Density-matrix bounds for mercaptoacetylene (HCCSH) as the C1–C2 bond stretches, (6e, 6o)

The model geometry is planar Cs, with these bond lengths in Å: C1–C2 1.21; C2–S 1.69; C1–H1 1.07; S–H2 1.34. Angles: C2–C1–H1 180°, C1–C2–S 180°, H2–S–C2 99°. From there C1–C2 is set to r = 1, 1.21, 1.5, 1.8, 2.1, 2.4 and 3 Å, the pieces moving rigidly. At each point H is the Coulomb Hamiltonian of 6 electrons in the 6 natural orbitals of a ¹A′ CASSCF/cc-pVDZ solution, with 12 inner orbitals (10 a′, 2 a″) kept full. This finite model is defined by its integrals in double precision, and its lower bounds say nothing about the continuum.

Orbitals at 1.21 Å (Cs labels; main atomic weights):
1 (a′): σ(C1–C2); C1 2p 29%, C2 2p 26%, C2 2s 23%
2 (a″): π(C1–C2); C1 2p 53%, C2 2p 47%
3 (a′): in-plane π(C1–C2); C2 2p 52%, C1 2p 48%
4 (a′): in-plane π*(C1–C2); C1 2p 52%, C2 2p 46%
5 (a″): π*(C1–C2); C2 2p 49%, C1 2p 47%
6 (a′): σ*(C1–C2); C2 2s 38%, C1 2s 36%

E(r) is H's lowest singlet eigenvalue, in millihartree (mEh) from −474.353 hartree. The correlation energy will mean its depth below the restricted Hartree–Fock solution of H that is reached from Φ, the closed-shell determinant of these orbitals with most weight in that state. How do the lower bounds hold up along this path, and do MP2 or coupled cluster fall below them?

Energy bounds are rounded outwards (lower ones down, upper ones up), and MP2, CCSD and CCSD(T) energies towards E. The bounds' gaps, and the percentages that follow, come from the printed numbers.

⟨H⟩ is linear in the one- and two-electron density matrices (the moments), so its minimum under conditions that every state obeys is a lower bound, here certified in interval arithmetic. The minimizing moments are called the optimum. With annihilators a, occupations n = a†a and their total N, ⟨B†B⟩ ≥ 0 for any linear combination B of monomials aa (D), a†a† (Q) or a†a (G). For aaa (T1) or a†aa (T2), the three-electron terms cancel in ⟨B†B + BB†⟩ ≥ 0. The moments are spin-invariant, and obey the sum rules ⟨X(N − 6)⟩ = ⟨XS_z⟩ = 0 for X = 1 or a†a.

Full CI gives the trial state Ψ (¹A′), which is numerically exact, so the gaps below are the lower bounds' own slack.
r | natural occupations | weight of Φ | correlation energy | E ≤
1 Å | 1.99 1.97 1.97 0.03 0.03 0.01 | 0.96 | 76.8 | 44.863
1.21 Å | 1.98 1.94 1.94 0.06 0.06 0.02 | 0.93 | 104 | −104.025
1.5 Å | 1.96 1.88 1.87 0.13 0.12 0.04 | 0.86 | 151 | −24.034
1.8 Å | 1.90 1.72 1.70 0.29 0.27 0.11 | 0.70 | 198 | 108.95
2.1 Å | 1.76 1.45 1.42 0.57 0.54 0.26 | 0.43 | 233 | 198.50
2.4 Å | 1.54 1.23 1.21 0.78 0.75 0.48 | 0.24 | 281 | 239.65
3 Å | 1.95 1.93 1.09 0.91 0.07 0.05 | 0.51 | 219 | 207.281

Lower bounds, with each gap as a share of the correlation energy:
r | DQ | DQG | DQG+T1 | DQG+T1+T2
1 Å | −238 (368%) | 41.70 (4.1%) | 43.335 (2.0%) | 44.577 (0.37%)
1.21 Å | −531 (411%) | −108.73 (4.5%) | −106.82 (2.7%) | −104.694 (0.64%)
1.5 Å | −716 (458%) | −33.51 (6.3%) | −29.77 (3.8%) | −25.833 (1.2%)
1.8 Å | −895 (507%) | 95.10 (7.0%) | 101.18 (3.9%) | 105.53 (1.7%)
2.1 Å | −1084 (550%) | 183.39 (6.5%) | 190.93 (3.2%) | 195.61 (1.2%)
2.4 Å | −1238 (526%) | 227.63 (4.3%) | 233.63 (2.1%) | 237.30 (0.84%)
3 Å | −1280 (679%) | 199.74 (3.4%) | 206.914 (0.17%) | 207.232 (0.022%)
mean seconds | 0.03 | 0.06 | 0.1 | 0.5

Next is the DQG optimum, uncertified. An eigenvalue is the least value of a condition's mean square over B with coefficients of norm 1 (– if above −10⁻⁵).
r | DQG gap | largest difference from Ψ's occupations | T1 eigenvalue | T2 eigenvalue | gap closed by T1
1 Å | 3.163 | 0.0018 | −0.0023 | −0.0030 | 52%
1.21 Å | 4.705 | 0.0050 | −0.0039 | −0.0048 | 41%
1.5 Å | 9.476 | 0.017 | −0.0077 | −0.011 | 39%
1.8 Å | 13.85 | 0.011 | −0.023 | −0.030 | 44%
2.1 Å | 15.11 | 0.023 | −0.045 | −0.075 | 50%
2.4 Å | 12.02 | 0.096 | −0.091 | −0.16 | 50%
3 Å | 7.541 | 0.028 | −0.027 | −0.034 | 95%

At 1.21 Å, Ψ has the leading weights |222000⟩ 0.934, |211110⟩ 0.018, |220200⟩ 0.016 (digits are occupations of that point's natural orbitals, in order). The DQG optimum violates T2, for example on orbitals 1 [σ(C1–C2)], 2 [π(C1–C2)], 4 [in-plane π*(C1–C2)], 5 [π*(C1–C2)] and 6 [σ*(C1–C2)]. Take B₁ = a†₄↓a₅↑a₂↑ and B₂ = a†₄↓a₆↑a₁↑ (braces are anticommutators).
rounded mean of | Ψ | DQG
{B₁†, B₁} = n₂↑(1−n₄↓)n₅↑ + (1−n₂↑)n₄↓(1−n₅↑) = n₄↓ − n₂↑n₄↓ + n₂↑n₅↑ − n₄↓n₅↑ | 0.0012 | 0.0014
{B₂†, B₂} = n₁↑(1−n₄↓)n₆↑ + (1−n₁↑)n₄↓(1−n₆↑) | 0.0016 | 0.0001
{B₁†, B₂} = [(1−n₄↓) + n₄↓]a†₂↑a†₅↑a₆↑a₁↑ = a†₂↑a†₅↑a₆↑a₁↑ | 0.0009 | 0.0016
In the last column the cross term's size exceeds the Cauchy–Schwarz limit √(0.0014×0.0001) = 0.0004. For B = B₁ − B₂, ⟨B†B + BB†⟩ = 0.0014 + 0.0001 − 2×0.0016 = −0.0017, against 0.0010 in Ψ. Alone, this 2×2 block gives E ≥ −108.69, closing 0.9% of the gap.

That optimum also violates T1, for example on orbitals 2 [π(C1–C2)], 3 [in-plane π(C1–C2)], 4 [in-plane π*(C1–C2)] and 5 [π*(C1–C2)]. Take B₁ = a₅↑a₄↑a₂↓ and B₂ = a₄↓a₄↑a₃↑.
rounded mean of | Ψ | DQG
{B₁†, B₁} = n₂↓n₄↑n₅↑ + (1−n₂↓)(1−n₄↑)(1−n₅↑) = 1 − n₂↓ − n₄↑ − n₅↑ + n₂↓n₄↑ + n₂↓n₅↑ + n₄↑n₅↑ | 0.0075 | 0.0076
{B₂†, B₂} = n₃↑n₄↑n₄↓ + (1−n₃↑)(1−n₄↑)(1−n₄↓) | 0.0009 | −0.0005
{B₁†, B₂} = [n₄↑ + (1−n₄↑)]a†₂↓a†₅↑a₄↓a₃↑ = a†₂↓a†₅↑a₄↓a₃↑ | 0.0013 | 0.0031
The last column's −0.0005 for B₂ is already impossible, and the cross term makes it worse. For B = B₁ − 2B₂, ⟨B†B + BB†⟩ = 0.0076 − 4×0.0005 − 4×0.0031 = −0.0068, against 0.0059 in Ψ. Alone, this 2×2 block gives E ≥ −108.71, closing 0.4% of the gap.

At 2.1 Å, where the DQG gap is largest in mEh, Ψ has the leading weights |222000⟩ 0.434, |211110⟩ 0.115, |220200⟩ 0.113. The DQG optimum violates T2, for example on orbitals 1 [σ(C1–C2)], 2 [π(C1–C2)], 4 [in-plane π*(C1–C2)], 5 [π*(C1–C2)] and 6 [σ*(C1–C2)]. Take B₁ = a†₄↓a₅↑a₁↑ and B₂ = a†₄↓a₆↑a₂↑.
rounded mean of | Ψ | DQG
{B₁†, B₁} = n₁↑(1−n₄↓)n₅↑ + (1−n₁↑)n₄↓(1−n₅↑) = n₄↓ − n₁↑n₄↓ + n₁↑n₅↑ − n₄↓n₅↑ | 0.140 | 0.184
{B₂†, B₂} = n₂↑(1−n₄↓)n₆↑ + (1−n₂↑)n₄↓(1−n₆↑) | 0.093 | 0.015
{B₁†, B₂} = [(1−n₄↓) + n₄↓]a†₁↑a†₅↑a₆↑a₂↑ = a†₁↑a†₅↑a₆↑a₂↑ | 0.077 | 0.089
In the last column the cross term's size exceeds the Cauchy–Schwarz limit √(0.184×0.015) = 0.053. For B = B₁ − 2B₂, ⟨B†B + BB†⟩ = 0.184 + 4×0.015 − 4×0.089 = −0.112, against 0.204 in Ψ. Alone, this 2×2 block gives E ≥ 183.62, closing 1.5% of the gap.

That optimum also violates T1, for example on orbitals 2 [π(C1–C2)], 5 [π*(C1–C2)] and 6 [σ*(C1–C2)]. Take B₁ = a₆↓a₆↑a₂↑ and B₂ = a₅↓a₅↑a₂↑.
rounded mean of | Ψ | DQG
{B₁†, B₁} = n₂↑n₆↑n₆↓ + (1−n₂↑)(1−n₆↑)(1−n₆↓) = 1 − n₂↑ − n₆↑ − n₆↓ + n₂↑n₆↑ + n₂↑n₆↓ + n₆↑n₆↓ | 0.234 | 0.210
{B₂†, B₂} = n₂↑n₅↑n₅↓ + (1−n₂↑)(1−n₅↑)(1−n₅↓) | 0.006 | −0.002
{B₁†, B₂} = [n₂↑ + (1−n₂↑)]a†₆↑a†₆↓a₅↓a₅↑ = a†₆↑a†₆↓a₅↓a₅↑ | 0.031 | 0.063
The last column's −0.002 for B₂ is already impossible, and the cross term makes it worse. For B = B₁ − 3B₂, ⟨B†B + BB†⟩ = 0.210 − 9×0.002 − 6×0.063 = −0.186, against 0.102 in Ψ. Alone, this 2×2 block gives E ≥ 183.56, closing 1.1% of the gap.

At 3 Å, Ψ has the leading weights |222000⟩ 0.513, |220200⟩ 0.426, |202020⟩ 0.017. The DQG optimum violates T2, for example on orbitals 3 [in-plane π(C1–C2)], 4 [in-plane π*(C1–C2)] and 6 [π*(C2–S)]. Take B₁ = a†₆↓a₆↑a₄↑ and B₂ = a†₄↓a₄↑a₃↑.
rounded mean of | Ψ | DQG
{B₁†, B₁} = n₄↑n₆↑(1−n₆↓) + (1−n₄↑)(1−n₆↑)n₆↓ = n₆↓ + n₄↑n₆↑ − n₄↑n₆↓ − n₆↑n₆↓ | 0.000 | 0.001
{B₂†, B₂} = n₃↑n₄↑(1−n₄↓) + (1−n₃↑)(1−n₄↑)n₄↓ | 0.000 | 0.000
{B₁†, B₂} = −[n₄↑ + (1−n₄↑)]a†₄↓a†₆↑a₆↓a₃↑ = −a†₄↓a†₆↑a₆↓a₃↑ | 0.000 | −0.013
In the last column B₂ has a mean square of about zero, which by Cauchy–Schwarz leaves no room for such a cross term. For B = B₁ + B₂, ⟨B†B + BB†⟩ = 0.001 + 0.000 − 2×0.013 = −0.025, against 0.000 in Ψ. Alone, this 2×2 block, the better of two tried, gives E ≥ 201.14, closing 19% of the gap.

MP2, CCSD (iterated from the CISD amplitudes) and CCSD(T) are floating-point values for the same H, on the restricted Hartree–Fock solution that Φ relaxes to. A value below a lower bound is marked with the first rung that shows it. Unmarked values lie above E.
r | HOMO–LUMO gap (hartree) | MP2 | CCSD | CCSD(T)
1 Å | 0.98 | 54.9 | 45.23 | 45.22
1.21 Å | 0.74 | −93.8 | −102.96 | −102.98
1.5 Å | 0.53 | −12.9 | −20.5 | −21.2
1.8 Å | 0.45 | 212.4 | 118.8 | 94.0 < DQG
2.1 Å | 0.39 | 380.4 | 226.6 | 132.8 < DQG
2.4 Å | 0.30 | 471.3 | 299.1 | 171.6 < DQG
3 Å | 0.18 | 299.1 | 207.162 < DQG+T1+T2 | 206.96 < DQG+T1+T2
CCSD(T) is below this H's exact energy at 1.8 Å, 2.1 Å, 2.4 Å and 3 Å, at 2.4 Å by at least 237.30 − 171.6 = 65.7 mEh (23% of the correlation energy). CCSD is below this H's exact energy at 3 Å, by at least 207.232 − 207.162 = 0.07 mEh (0.032% of the correlation energy).

One point's lower bound and another's upper bound enclose E(3 Å) − E(1.21 Å), which the trial energies put at 311.306.
conditions | at least | at most | width over that
DQG | 199.74 − (−104.025) = 303.765 | 207.281 − (−108.73) = 316.011 | 3.9%
DQG+T1 | 206.914 − (−104.025) = 310.939 | 207.281 − (−106.82) = 314.101 | 1.0%
DQG+T1+T2 | 207.232 − (−104.025) = 311.257 | 207.281 − (−104.694) = 311.975 | 0.23%
DQG proves that 1.21 Å is the lowest of these points in this orbital space, whereas DQ cannot rule out 1 Å, 1.5 Å, 1.8 Å, 2.1 Å, 2.4 Å or 3 Å.